The band edge of a layered potential

(a) A particle on the line has H = −d²/dx² + V (ħ²/2m = 1). V is periodic, and each period has layers of widths w = (1/2, 1, 1/2) and heights h = (0, 6, 1). Enclose the bottom E₀ of the spectrum.
(b) As in (a), with h = (0, 16, 1).

Bounds are rounded outwards (lower ones down, upper ones up), the free gap is rounded down, and the rank-one test's sum is rounded up. Percentages come from the rounded numbers as printed.

(a) The bottom belongs to a periodic function, and H ≥ V + W′ − W² for any W. The mean of V is μ = (6 + 1/2)/2 = 13/4, an upper bound. With W′ = μ − V, W passes the interfaces at 0, 13/8, −9/8, 0 plus a constant, so centring it gives E₀ ≥ 13/4 − (11/8)² = 87/64 > 1.3593.

On one period −d²/dx² ≥ Δ(1 − |1⟩⟨1|), with Δ ≤ 4π²/(Σw)², the free gap, and |1⟩ the normalized constant. By Cauchy–Schwarz, H ≥ E if E < Δ and Σw/(h + Δ − E) ≤ Σw/Δ. Here π² > 19/2 = Δ, and E = 49/20 passes the rank-one test: 10/141 + 20/261 + 10/161 ≤ 0.20967 ≤ 4/19. So E₀ ≥ 49/20 = 2.45.

For an upper bound let g be periodic with mean zero and g″ = V − μ, so that ∫Vg = −∫g′². At depth t in each layer, the first-order correction is
  g = 11/32 + 3t/16 − 13t²/8: ∫g′² = 469/1536, ∫g² = 2279/61440
  g = 1/32 − 23t/16 + 11t²/8: ∫g′² = 487/768, ∫g² = 973/15360
  g = −1/32 + 21t/16 − 9t²/8: ∫g′² = 171/512, ∫g² = 547/20480
In all ∫g′² = 163/128, ∫g² = 651/5120 and ∫(V − μ)g² = −33/5120. So 1 + g gives E₀ ≤ 13/4 + (−163/128 − 33/5120)/(2 + 651/5120) < 2.6484.

So 2.4500 ≤ E₀ ≤ 2.6484, a gap of 33% of the depth below V's mean (0.606). Numerically (uncertified) E₀ ≈ 2.64439. On the same scale the lower bounds 1.3593 and 2.4500 miss it by 212% and 32%, and the upper bounds 3.2500 and 2.6484 by 100% and 0.66%.

(b) The mean of V is μ = (16 + 1/2)/2 = 33/4, an upper bound. With W′ = μ − V, W passes the interfaces at 0, 33/8, −29/8, 0 plus a constant, so centring it gives E₀ ≥ 33/4 − (31/8)² = −433/64 > −6.77, no better than min V.

Here π² > 19/2 = Δ, and E = 15/4 passes the rank-one test: 2/23 + 4/87 + 2/27 ≤ 0.2071 ≤ 4/19. So E₀ ≥ 15/4 = 3.75.

At depth t in each layer, the first-order correction is
  g = 31/32 + 3t/16 − 33t²/8: ∫g′² = 1263/512, ∫g² = 5433/20480
  g = 1/32 − 63t/16 + 31t²/8: ∫g′² = 3847/768, ∫g² = 7693/15360
  g = −1/32 + 61t/16 − 29t²/8: ∫g′² = 3913/1536, ∫g² = 14501/61440
In all ∫g′² = 1283/128, ∫g² = 5131/5120 and ∫(V − μ)g² = −93/5120. So 1 + (2/3)g gives E₀ ≤ 33/4 + (−1283/144 − 31/3840)/(2 + 5131/11520) < 4.61.

So 3.75 ≤ E₀ ≤ 4.61, a gap of 23% of the depth below V's mean (3.72). Numerically (uncertified) E₀ ≈ 4.528. On the same scale the lower bounds −6.77 and 3.75 miss it by 304% and 21%, and the upper bounds 8.25 and 4.61 by 100% and 2.2%.